Kerr modes with pair hopping on an infinite chain with second-neighbour bonds

The a are boson annihilation operators, with no limit on the numbers n = a†a. H is the sum of h over all shifts of the site numbers. Enclose the ground-state energy per site, e₀, for
  (a) h = −8a₁†a₁ + 5a₁†²a₁² − (a₂†²a₁² + a₃†²a₁² + h.c.)
  (b) h = −4a₁†a₁ + 7a₁†²a₁² − (4a₁² + a₂†²a₁² + a₃†²a₁² + h.c.)
  (c) h = a₁†a₁ + 10a₁†²a₁² − (12a₁² + a₂†²a₁² + 2a₃†²a₁² + h.c.)
  (d) h = −2a₁†a₁ + 11a₁†²a₁² − (6a₁² + a₂†²a₁² + 2a₃†²a₁² + h.c.)

(a) With |A|² = A†A, put each term that changes the n's into a square:
  |a₁² − a₂²|² = a₁†²a₁² + a₂†²a₂² − (a₂†²a₁² + h.c.)
  |a₁² − a₃²|² = a₁†²a₁² + a₃†²a₃² − (a₃†²a₁² + h.c.)
Since a†²a² = n(n − 1), what is left, up to shifts, is a function of each whole number n:
  n₁(n₁ − 1) − 8n₁ ≥ −20, at n₁ = 4
The squares are nonnegative, so adding all this gives e₀ ≥ −20.

For an upper bound, take coherent states with α = (2) in every cell, which replace each a and a† by its α. Then ⟨h⟩ = −8·4 + 5·16 − 2·16 − 2·16 = −16.

Hence −20 ≤ e₀ ≤ −16, a gap of 25% of the trial energy's depth below the vacuum (at 0).

(b) Take
  |a₁² − a₂²|² = a₁†²a₁² + a₂†²a₂² − (a₂†²a₁² + h.c.)
  |a₁² − a₃²|² = a₁†²a₁² + a₃†²a₃² − (a₃†²a₁² + h.c.)
  2|−2 + a₁²|² = 8 + 2a₁†²a₁² − (4a₁² + h.c.)
What is left, up to shifts, is −8 and
  n₁(n₁ − 1) − 4n₁ ≥ −6, at n₁ = 2
So e₀ ≥ −14.

For an upper bound, take coherent states with α = (1.4) in every cell. Then ⟨h⟩ = −4·1.96 + 7·3.8416 − 8·1.96 − 2·3.8416 − 2·3.8416 = −11.9952.

Hence −14 ≤ e₀ ≤ −11.9952, a gap of 17% of the trial energy's depth below the vacuum (at 0).

(c) Take
  |a₁² − a₂²|² = a₁†²a₁² + a₂†²a₂² − (a₂†²a₁² + h.c.)
  2|a₁² − a₃²|² = 2a₁†²a₁² + 2a₃†²a₃² − (2a₃†²a₁² + h.c.)
  4|−3 + a₁²|² = 36 + 4a₁†²a₁² − (12a₁² + h.c.)
What is left, up to shifts, is −36 and
  n₁ ≥ 0, at n₁ = 0
So e₀ ≥ −36.

For an upper bound, take coherent states with α = (1.6) in every cell. Then ⟨h⟩ = 2.56 + 10·6.5536 − 24·2.56 − 2·6.5536 − 4·6.5536 = −32.6656.

Hence −36 ≤ e₀ ≤ −32.6656, a gap of 10% of the trial energy's depth below the vacuum (at 0).

(d) Take
  |a₁² − a₂²|² = a₁†²a₁² + a₂†²a₂² − (a₂†²a₁² + h.c.)
  2|a₁² − a₃²|² = 2a₁†²a₁² + 2a₃†²a₃² − (2a₃†²a₁² + h.c.)
  |−3 + 2a₁²|² = 9 + 4a₁†²a₁² − (6a₁² + h.c.)
What is left, up to shifts, is −9 and
  n₁(n₁ − 1) − 2n₁ ≥ −2, at n₁ = 1
So e₀ ≥ −11.

For an upper bound, take coherent states with α = (1.2) in every cell. Then ⟨h⟩ = −2·1.44 + 11·2.0736 − 12·1.44 − 2·2.0736 − 4·2.0736 = −9.792.

Hence −11 ≤ e₀ ≤ −9.792, a gap of 12% of the trial energy's depth below the vacuum (at 0).